A Delsarte–Yudin test of a cyclic code of length 20 and dimension 6 over GF(3) as a ground state of 1/(r² + 1) on S³⁹

N = 729 classical particles lie on the unit sphere in ℝ⁴⁰, and r is the chord between two. The energy E sums 1/(r² + 1) over all 265356 pairs, and E₀ is its minimum. The candidate is the sequences of length 20 over GF(3) that obey the linear recurrence with characteristic polynomial z⁶ + z⁵ + 2z⁴ + z³ + z² + z + 2, with each symbol replaced by a vertex of an equilateral triangle centred at 0 and the whole vector normalized.

Bounds are rounded outwards (lower ones down, upper ones up). Unlike other decimals, differences from a bound (also as percentages) use its printed value, and shares of the slack are rounded so that they add up.

Words that differ in w places have the inner product 1 − (3/40)w. The code is linear, and listing it gives each word's partners as 84 at w = 10, 80 at w = 11, 60 at w = 12, 120 at w = 13, 240 at w = 14, 120 at w = 16, 20 at w = 18, 4 at w = 20.

With t = x·y = 1 − r²/2, a pair has f(t) = 1/(3 − 2t). The zonal polynomials of S³⁹ are P₁ = t, P₂ = (40t² − 1)/39, P₃ = (14t³ − t)/13, P₄ = (616t⁴ − 84t² + 1)/533, … Decimals are calculated from unrounded values, and then rounded.
t | partners n | f | P₂ | P₃ | P₄
−1/2 | 4 | 1/4 | 3/13 | −5/52 | 37/1066
−7/20 | 20 | 10/37 | 1/10 | −77/4000 | −71/820000
−1/5 | 120 | 5/17 | 1/65 | 11/1625 | −859/333125
−1/20 | 240 | 10/31 | −3/130 | 193/52000 | 0.0014894
1/40 | 120 | 20/59 | −1/40 | −61/32000 | 569/320000
1/10 | 60 | 5/14 | −1/65 | −43/6500 | 277/666250
7/40 | 80 | 20/53 | 3/520 | −3199/416000 | −0.0018663
1/4 | 84 | 2/5 | 1/26 | −1/416 | −59/17056
So E/N = ½ Σ n f = 122.50705. The candidate's structure factors S_k = 1 + Σ n P_k are S₁ = 0, S₂ = 0, S₃ = 5103/10400, S₄ = 0.98357, so it's a 2-design. Any configuration's S_k are sums of squares, and for h = Σ c_k P_k,
2E/N = 729c₀ − h(1) + Σ n (f − h) + Σ_(k≥1) c_k S_k.
A bound needs h ≤ f and c₁, c₂, … ≥ 0.

In an ideal 3-design, the 728 partners would have Σt = −1, Σt² = 689/40, Σt³ = −1. Gauss quadrature puts them at the roots of 27520t² + 1560t − 649, that is at −0.1845, 0.1278, with weights 301.14, 426.86. Let h touch f nearby. The divided differences of f at −1/5, −1/5, 1/7, 1/7 are
order 0: 5/17, 5/17, 7/19, 7/19
order 1: 50/289, 70/323, 98/361
order 2: 700/5491, 980/6137
order 3: 9800/104329
Newton's products expand as
t + 1/5 = 1/5 + P₁
(t + 1/5)² = 13/200 + (2/5) P₁ + (39/40) P₂
(t + 1/5)²(t − 1/7) = 1/1400 + (19/350) P₁ + (351/1400) P₂ + (13/14) P₃
So h = 70333/208658 + (74/323) P₁ + (30849/208658) P₂ + (9100/104329) P₃. The slack f − h = (9800/104329)(t + 1/5)²(t − 1/7)²/(3/2 − t) is nonnegative on [−1, 1). Hence E₀/N ≥ (729c₀ − h(1))/2 = (729 × 70333/208658 − 83593/104329)/2, and
122.4625 ≤ E₀/N ≤ 122.5071.

These bounds differ by 0.0446, which is 20% of the 0.220 saved over random positions. Of the slack, 7.8% comes from t = −1/2, 6.2% from t = −7/20, 13.7% from t = −1/20, 6.0% from t = 1/40, 0.8% from t = 1/10, 0.9% from t = 7/40, 16.5% from t = 1/4 and 48.1% from S₃.

Lower degrees give 121.2 (degree 1, contacts at −0.001) and 121.99 (degree 2, contacts at −1, 0.022).